Sturmian bounds for BeLiHeH⁹⁺ as a piece of the body-centred cubic lattice

Nuclei 1–4, of charges 1, 3, 4, 2, are fixed at (0,1,1), (1,0,0), (1,2,0) and (2,1,1), in units of 1.5/√3. An electron in ℝ³, at distances r₁, …, r₄ from them, has H = −½Δ − 1/r₁ − 3/r₂ − 4/r₃ − 2/r₄ in atomic units. We enclose its ground energy E.

Bounds are rounded outwards (lower ones down, upper ones up), and the ratios Mv/v up for E's lower bound and down for its upper one. Gaps and percentages of −E come from the printed bounds.

The point group is C₁, and no two sites are equivalent. The table gives the distances Rᵢⱼ, the potential of the other charges Zⱼ, and ⟨H⟩ (rounded up) in each nucleus's own 1s orbital. Distances, overlaps and matrices are shown rounded, but used unrounded.
site | to 1 | to 2 | to 3 | to 4 | Σ Zⱼ/Rᵢⱼ | 1s energy
1 | 0 | 1.5 | 1.5 | 1.73 | 5.82 | −5.64
2 | 1.5 | 0 | 1.73 | 1.5 | 4.31 | −8.80
3 | 1.5 | 1.73 | 0 | 1.5 | 3.73 | −11.7
4 | 1.73 | 1.5 | 1.5 | 0 | 5.24 | −7.19
Site 3 gives E ≤ −11.7, and merging all 10 units of charge gives E ≥ −50.

In the inner product of −½Δ + k²/2, k/rᵢ = Σₙ Pᵢₙ/n, where Pᵢₙ projects on the n² Sturmians of shell n about site i (hydrogen orbitals, all with exponent k). So H ≥ −k²/2 exactly when K = Σ ZᵢPᵢₙ/n is at most k (Birman–Schwinger). Past shell N, replacing 1/n by 1/(N+1) raises K and gives a lower bound on E, while replacing it by 0 gives an upper bound. As Σₙ Pᵢₙ = 1, either leaves a finite matrix.

For N = 1, K ≤ 5 + ½Σ ZᵢPᵢ₁, and that sum's nonzero eigenvalues are those of Mᵢⱼ = S(Rᵢⱼ)Zⱼ, with the overlap S(R) = (1+kR)e^(−kR). For a positive v, the top one lies between the least and greatest (Mv)ᵢ/vᵢ (Collatz–Wielandt). At k = 7.1, S(1.5) = 0.00028 and the rest are under 0.0005. With v = 1 the greatest ratio is 4.002. So K ≤ 5 + 4.002/2 ≤ 7.1, and E ≥ −25.205.
For the upper bound, K ≥ Σ ZᵢPᵢ₁. At k = 3.95, S(1.5) = 0.019 and S(1.73) = 0.0084. With v = 1 on {3} alone the least ratio is 4.000. So K reaches 4.000 ≥ 3.95, and E ≤ −7.80125.

More shells, with k tuned, give these bounds in interval arithmetic.
N | functions | tail 10/(N+1) | lower | upper | gap/(−E) | time
1 | 4 | 5 | −24.6 | −8.0 | 144% | 50 ms
2 | 20 | 10/3 | −18.1 | −8.1 | 87% | 30 ms
3 | 56 | 5/2 | −15.2 | −8.7 | 56% | 50 ms
4 | 120 | 2 | −13.7 | −9.6 | 36% | 70 ms
6 | 364 | 10/7 | −12.5 | −10.9 | 14% | 0.3 s
8 | 816 | 10/9 | −12.10 | −11.33 | 6.7% | 1.3 s
10 | 1540 | 10/11 | −11.96 | −11.51 | 3.9% | 5.7 s
From N = 6 to 10 the gap falls like N^−2.5. At N = 10 the printed upper bound still doesn't beat site 3's single orbital, −11.7. An uncertified Ritz calculation in 244 Gaussians gives −11.77.

A cut only misprices the weight beyond it. Here, uncertified, are the N = 10 trial state's weights ⟨Pᵢₙ⟩ in percent, the Gaussians' ⟨1/rᵢ⟩ = −∂E/∂Zᵢ, and the same derivative of the N = 2 lower bound.
site | n=1 | 2 | 3 | 4 | 5 | 6 | 7 | 8 | n>8 | ⟨1/rᵢ⟩ | at N=2
1 | 0.1 | 0.7 | 5.2 | 17.5 | 25.1 | 15.2 | 8.5 | 6.1 | 21.6 | 0.679 | 2.00
2 | 0.1 | 0.4 | 2.2 | 9.1 | 20.0 | 20.6 | 11.2 | 8.2 | 28.2 | 0.593 | 2.00
3 | 93.2 | 6.2 | 0.4 | 0.1 | 0.1 | <0.1 | <0.1 | <0.1 | <0.1 | 3.95 | 6.00
4 | 0.1 | 0.9 | 5.5 | 17.5 | 24.7 | 15.1 | 8.6 | 6.1 | 21.5 | 0.684 | 2.00
So ⟨−½Δ⟩ ≈ −11.77 + 0.679 + 3×0.593 + 4×3.95 + 2×0.684 ≈ 7.9. Cutting only some sites from 8 shells to 2 drops the lower bound from −12.10 to −14.79 for {2} (23% of −E), −13.67 for {4} (14%), −12.84 for {1} (6.4%) and −12.11 for {3} (0.087%).

Changing the charge of {4}, at N = 8:
charge | E
0.5 | [−11.02, −10.39]
1 | [−11.38, −10.70]
1.5 | [−11.74, −11.01]
2 | [−12.10, −11.33]
2.5 | [−12.46, −11.65]
3 | [−12.83, −11.98]
E is concave in it, with slope −⟨1/r₄⟩. So the chords from 2 to 0.5 and 3 prove 0.20 ≤ ⟨1/r₄⟩ ≤ 1.50.